Testing a local energy with a kink for a quadratic-plus-quartic potential on the line

(a) A particle on the line has H = −d²/dx² + V with V = 9x⁴ + x²/4 (ħ²/2m = 1). E₀ is its lowest energy. It is claimed that ξ = exp(2|x| − 7x²/2 + |x|³) has Hξ/ξ ≥ C = 3 for x ≠ 0, and hence that E₀ ≥ C. Check the argument and its conclusion.
(b) As in (a), with V = 9x⁴ + x², ξ = exp(2|x| − 71x²/20 + 29|x|³/30) and C = 31/10.
(c) As in (a), with V = 9x⁴ + 9x², ξ = exp(2|x| − 17x²/4 + |x|³) and C = 9/2.

Bounds are rounded outwards (lower ones down, upper ones up). Gaps and percentages come from the rounded numbers as printed.

(a) The ground state has no node, so work among even states. By symmetry all formulas are written for x > 0.

With W = −ξ′/ξ = −3x² + 7x − 2 and U = V + W′ − W²,
  W′ = 7 − 6x and W² = 9x⁴ − 42x³ + 61x² − 28x + 4
  U = 42x³ − 243x²/4 + 22x + 3
  U − 3 = 42x³ − 243x²/4 + 22x = 42x(x − 81/112)² + 29x/896 ≥ 0
so the premise is right. But W jumps from 2 to −2 at the origin, which adds −4δ(x) to U. The argument proves only H + 4δ(x) ≥ 3.

The state ψ = e^(−ax²/2) has ⟨xⁿ⁺²⟩/⟨xⁿ⟩ = (n + 1)/(2a), and kinetic energy a/2. So ⟨H⟩ = a/2 + 27/(4a²) + 1/(8a), which has a minimum near a = 3.03, and a = 3 gives E₀ ≤ 3/2 + 3/4 + 1/24 = 55/24 < 2.292. That is less than C, so the conclusion is false.

A valid lower bound. For real W(x), integrating ‖ψ′ + Wψ‖² by parts gives H = A†A + U, with A = d/dx + W and U = V + W′ − W² (W(0) = 0 leaves no boundary term). As A†A ≥ 0, E₀ ≥ inf U, and a number lies under U if the difference can be written with no negative term. With W = bx² + ax, U = (9 − b²)x⁴ − 2abx³ + (1/4 − a²)x² + 2bx + a, and inf U is largest near a = 2.01 and b = 1.04. For W = x² + 2x,
  W′ = 2x + 2 and W² = x⁴ + 4x³ + 4x²
  U = 8x⁴ − 4x³ − 15x²/4 + 2x + 2
  U − 2 = 8x⁴ − 4x³ − 15x²/4 + 2x = x(x − 3/5)²(8x + 50/9) + 2x³/45 + 11x²/300 ≥ 0
so E₀ ≥ 2.

So 2.000 ≤ E₀ ≤ 2.292, a gap of 13% of the zero-point energy. Numerically (uncertified) E₀ ≈ 2.2489. On the same scale the lower bound misses it by 11%, and the upper by 1.9%. C = 3 lies above the numerical E₀ by 33% of that scale.

(b) With W = −ξ′/ξ = −29x²/10 + 71x/10 − 2 and U = V + W′ − W²,
  W′ = 71/10 − 29x/5 and W² = 841x⁴/100 − 2059x³/50 + 6201x²/100 − 142x/5 + 4
  U = 59x⁴/100 + 2059x³/50 − 6101x²/100 + 113x/5 + 31/10
  U − 31/10 = x(x − 2/3)²(59x/100 + 299/30) + 32x(x − 3/4)² + x²/60 + 23x/135 ≥ 0
so the premise is right. But W jumps from 2 to −2 at the origin, which adds −4δ(x) to U. The argument proves only H + 4δ(x) ≥ 31/10.

The state ψ = e^(−ax²/2) has ⟨xⁿ⁺²⟩/⟨xⁿ⟩ = (n + 1)/(2a), and kinetic energy a/2. So ⟨H⟩ = a/2 + 27/(4a²) + 1/(2a), which has a minimum near a = 3.11, and a = 3 gives E₀ ≤ 3/2 + 3/4 + 1/6 = 29/12 < 2.417. That is less than C, so the conclusion is false.

A valid lower bound. With W = bx² + ax, U = (9 − b²)x⁴ − 2abx³ + (1 − a²)x² + 2bx + a, and inf U is largest near a = 2.15 and b = 0.987. For W = x² + 13x/6,
  W′ = 2x + 13/6 and W² = x⁴ + 13x³/3 + 169x²/36
  U = 8x⁴ − 13x³/3 − 133x²/36 + 2x + 13/6
  U − 53/25 = 8x⁴ − 13x³/3 − 133x²/36 + 2x + 7/150 = (x − 5/8)²(8x² + 17x/3 + 151/2688) + (1675/8064)(x − 69/200)² ≥ 0
so E₀ ≥ 53/25 = 2.12.

So 2.120 ≤ E₀ ≤ 2.417, a gap of 13% of the zero-point energy. Numerically (uncertified) E₀ ≈ 2.3760. On the same scale the lower bound misses it by 11%, and the upper by 1.7%. C = 3.1 lies above the numerical E₀ by 30% of that scale.

(c) With W = −ξ′/ξ = −3x² + 17x/2 − 2 and U = V + W′ − W²,
  W′ = 17/2 − 6x and W² = 9x⁴ − 51x³ + 337x²/4 − 34x + 4
  U = 51x³ − 301x²/4 + 28x + 9/2
  U − 9/2 = 51x³ − 301x²/4 + 28x = 51x(x − 301/408)² + 791x/3264 ≥ 0
so the premise is right. But W jumps from 2 to −2 at the origin, which adds −4δ(x) to U. The argument proves only H + 4δ(x) ≥ 9/2.

The state ψ = e^(−ax²/2) has ⟨xⁿ⁺²⟩/⟨xⁿ⟩ = (n + 1)/(2a), and kinetic energy a/2. So ⟨H⟩ = a/2 + 27/(4a²) + 9/(2a), which has a minimum near a = 3.97, and a = 4 gives E₀ ≤ 2 + 27/64 + 9/8 = 227/64 < 3.547. That is less than C, so the conclusion is false.

A valid lower bound. With W = bx² + ax, U = (9 − b²)x⁴ − 2abx³ + (9 − a²)x² + 2bx + a, and inf U is largest near a = 3.39 and b = 0.628. For W = 3x²/4 + 27x/8,
  W′ = 3x/2 + 27/8 and W² = 9x⁴/16 + 81x³/16 + 729x²/64
  U = 135x⁴/16 − 81x³/16 − 153x²/64 + 3x/2 + 27/8
  U − 27/8 = 135x⁴/16 − 81x³/16 − 153x²/64 + 3x/2 = (135/16)x²(x − 1/2)² + (27/8)x(x − 2/3)² ≥ 0
so E₀ ≥ 27/8 = 3.375.

So 3.375 ≤ E₀ ≤ 3.547, a gap of 4.9% of the zero-point energy. Numerically (uncertified) E₀ ≈ 3.5343. On the same scale the lower bound misses it by 4.5%, and the upper by 0.36%. C = 4.5 lies above the numerical E₀ by 27% of that scale.